Order of two Bloch levels at H in a body-centred cubic lattice with space group Im3̄

A particle in the infinite continuum has H = −∇² + V, with

V = 2 C₁ − 0.8 C₂
C₁ = cos 2x + cos 2y + cos 2z
C₂ = cos(3x + y) + cos(3x − y) + cyclic

Lengths are in units of a/2π and energies of (2πħ/a)²/2m, for a cube of side a. Reciprocal vectors G = (h, j, l) have integer entries with h + j + l even, and |G|² = h² + j² + l².

At Bloch vector k = (1, 0, 0), sector A is even under (x, y, z) → (x, −y, z) and (x, −y, −z), and odd under (−x, y, z). Sector B is even under (−x, −y, z) and (y, −z, x). Bound their lowest levels, E_A and E_B, and Δ = E_B − E_A. “+ cyclic” adds the two images, under x → y → z → x, of all the terms before it in its sum.

Bounds are rounded outwards (lower ones down, upper ones up), and each term in a sum's upper bound is rounded up. Percentages, and bounds on Δ for this V, come from the printed numbers.

Term by term V ≥ −(2×3 + 0.8×6) = −10.8, and subdividing the cell proves V ≥ v = −6.01.

Sector A has symmetrized waves of kinetic energy 1, 3, 5, …, of which eight are needed.

function | kinetic energy t | mean square
f₁ = sin x | 1 | 1/2
f₂ = sin 2x cos y | 5 | 1/4
f₃ = sin x cos 2y | 5 | 1/4
f₄ = sin x cos 2z | 5 | 1/4
f₅ = sin 3x | 9 | 1/2
f₆ = sin x cos 3y cos z | 11 | 1/8
f₇ = sin 2x cos 3z | 13 | 1/4
f₈ = sin 4x cos y | 17 | 1/4

C₁f₁ = −(1/2) f₁ + f₃ + f₄ + (1/2) f₅
C₂f₁ = −f₂ + 2 f₆ + f₇ + f₈
Vf₁ = −f₁ + 0.8 f₂ + 2 f₃ + 2 f₄ + f₅ − 1.6 f₆ − 0.8 f₇ − 0.8 f₈

So f₁ has energy θ = 1 − 1 = 0, and squared couplings (after normalization) w₂ = 0.8²/2 = 0.32, w₃ = 2²/2 = 2, w₄ = 2²/2 = 2, w₅ = 1² = 1, w₆ = 1.6²/4 = 0.64, w₇ = 0.8²/2 = 0.32 and w₈ = 0.8²/2 = 0.32. Orthogonal to f₁, H ≥ t + v ≥ 3 − 6.01 = −3.01. By the Schur complement, any E below −3.01 with Σ w/(t + v − E) ≤ θ − E is a lower bound. At E = −3.02 the sum is 4.32/2.01 + 1/6.01 + 0.64/8.01 + 0.32/10.01 + 0.32/14.01 ≤ 2.150 + 0.167 + 0.080 + 0.032 + 0.023 = 2.452, and θ − E = 3.02, so E_A ≥ −3.02. Temple's inequality gives nothing from f₁, since −3.01, the bound on the sector's second level, doesn't exceed θ. V averages −1 in f₃, so f₁ + u f₃ has energy (2 u + 2 u²)/(1 + 0.5 u²), and u = −0.45 gives E_A ≤ −0.44.

Sector B starts at t = 1, 3, 5, …, of which seven are needed.

function | t | mean square
g₁ = cos x + cos y + cos z | 1 | 3/2
g₂ = cos(2x + y) + cos(2x − y) + cyclic | 5 | 3
g₃ = cos(2x + z) + cos(2x − z) + cyclic | 5 | 3
g₄ = cos 3x + cos 3y + cos 3z | 9 | 3/2
g₅ = cos 3x cos y cos z + cyclic | 11 | 3/8
g₆ = cos(3x + 2y) + cos(3x − 2y) + cyclic | 13 | 3
g₇ = cos(4x + y) + cos(4x − y) + cyclic | 17 | 3

C₁g₁ = (1/2) g₁ + (1/2) g₂ + (1/2) g₃ + (1/2) g₄
C₂g₁ = (1/2) g₂ + g₄ + 2 g₅ + (1/2) g₆ + (1/2) g₇
Vg₁ = g₁ + 0.6 g₂ + g₃ + 0.2 g₄ − 1.6 g₅ − 0.4 g₆ − 0.4 g₇

Here θ = 1 + 1 = 2, and w₂ = 0.6²×2 = 0.72, w₃ = 1²×2 = 2, w₄ = 0.2² = 0.04, w₅ = 1.6²/4 = 0.64, w₆ = 0.4²×2 = 0.32 and w₇ = 0.4²×2 = 0.32. E must stay below 3 − 6.01 = −3.01. At E = −3.02 the sum is 2.72/2.01 + 0.04/6.01 + 0.64/8.01 + 0.32/10.01 + 0.32/14.01 ≤ 1.354 + 0.007 + 0.080 + 0.032 + 0.023 = 1.496, and θ − E = 5.02, so E_B ≥ −3.02. Temple fails, as −3.01 ≤ θ. V averages 1 in g₃, so g₁ + u g₃ has energy (2 + 4 u + 12 u²)/(1 + 2 u²), and u = −0.22 gives E_B ≤ 1.56.

So far −2.58 ≤ Δ ≤ 4.58, which leaves the order open. Now let P project on a sector's n functions of least kinetic energy, listed above or not. Ritz's upper bound ignores the rest. Schur's lower bound keeps the couplings to them, but lowers V to −6.01 among them. Aronszajn's lowers W = V + 6.01 ≥ 0 to WP(PWP)⁻¹PW, and also bounds the second level, which Temple's inequality needs.

sector | n | Ritz (upper) | Schur | Aronszajn | Temple | (upper − best lower)/splitting | time
A | 1 | 0.00 | −3.02 | −3.02 | no bound | 134% | 4 ms
A | 6 | −0.85 | −1.36 | −1.28 | −1.80 | 19% | 5 ms
A | 17 | −1.083 | −1.130 | −1.127 | −1.234 | 2.0% | 6 ms
A | 38 | −1.1136 | −1.1167 | −1.1167 | −1.1318 | 0.14% | 10 ms
A | 84 | −1.116089 | −1.116127 | −1.116126 | −1.116481 | 0.0016% | 24 ms
B | 1 | 2.00 | −3.02 | −3.02 | no bound | 223% | 4 ms
B | 4 | 1.35 | 0.83 | 0.90 | −0.24 | 20% | 5 ms
B | 9 | 1.174 | 1.112 | 1.115 | 0.990 | 2.6% | 5 ms
B | 20 | 1.1373 | 1.1345 | 1.1346 | 1.1208 | 0.12% | 5 ms
B | 45 | 1.135105 | 1.135091 | 1.135091 | 1.134939 | 0.00062% | 10 ms

Hence 2.251180 ≤ Δ ≤ 2.251231, and A is lower. Among all the levels at this k (uncertified), E_A is shared by bands 1 to 3 and E_B is band 7.

First-order perturbation theory gives Δ = 2. Second order gives 0 − 4.32/4 − 1/8 − 0.64/10 − 0.32/12 − 0.32/16 ≈ −1.316 for A, which is provably too low, by about 8.9% of |Δ|. For B it gives 2 − 2.72/4 − 0.04/8 − 0.64/10 − 0.32/12 − 0.32/16 ≈ 1.204, which is provably too high, by about 3.1% of |Δ|.

By Hellmann–Feynman, ⟨C⟩ is a level's slope in that term's amplitude. The means in the converged states are uncertified, and the last column is proved.

term | mean in f₁ | in state A | in g₁ | in state B | Δ without the term
C₁ | −1/2 | −1.41 | 1/2 | −0.33 | [−0.101, −0.100]
C₂ | 0 | 0.24 | 0 | 0.08 | [1.96, 1.97]

Removing C₁ reverses the order.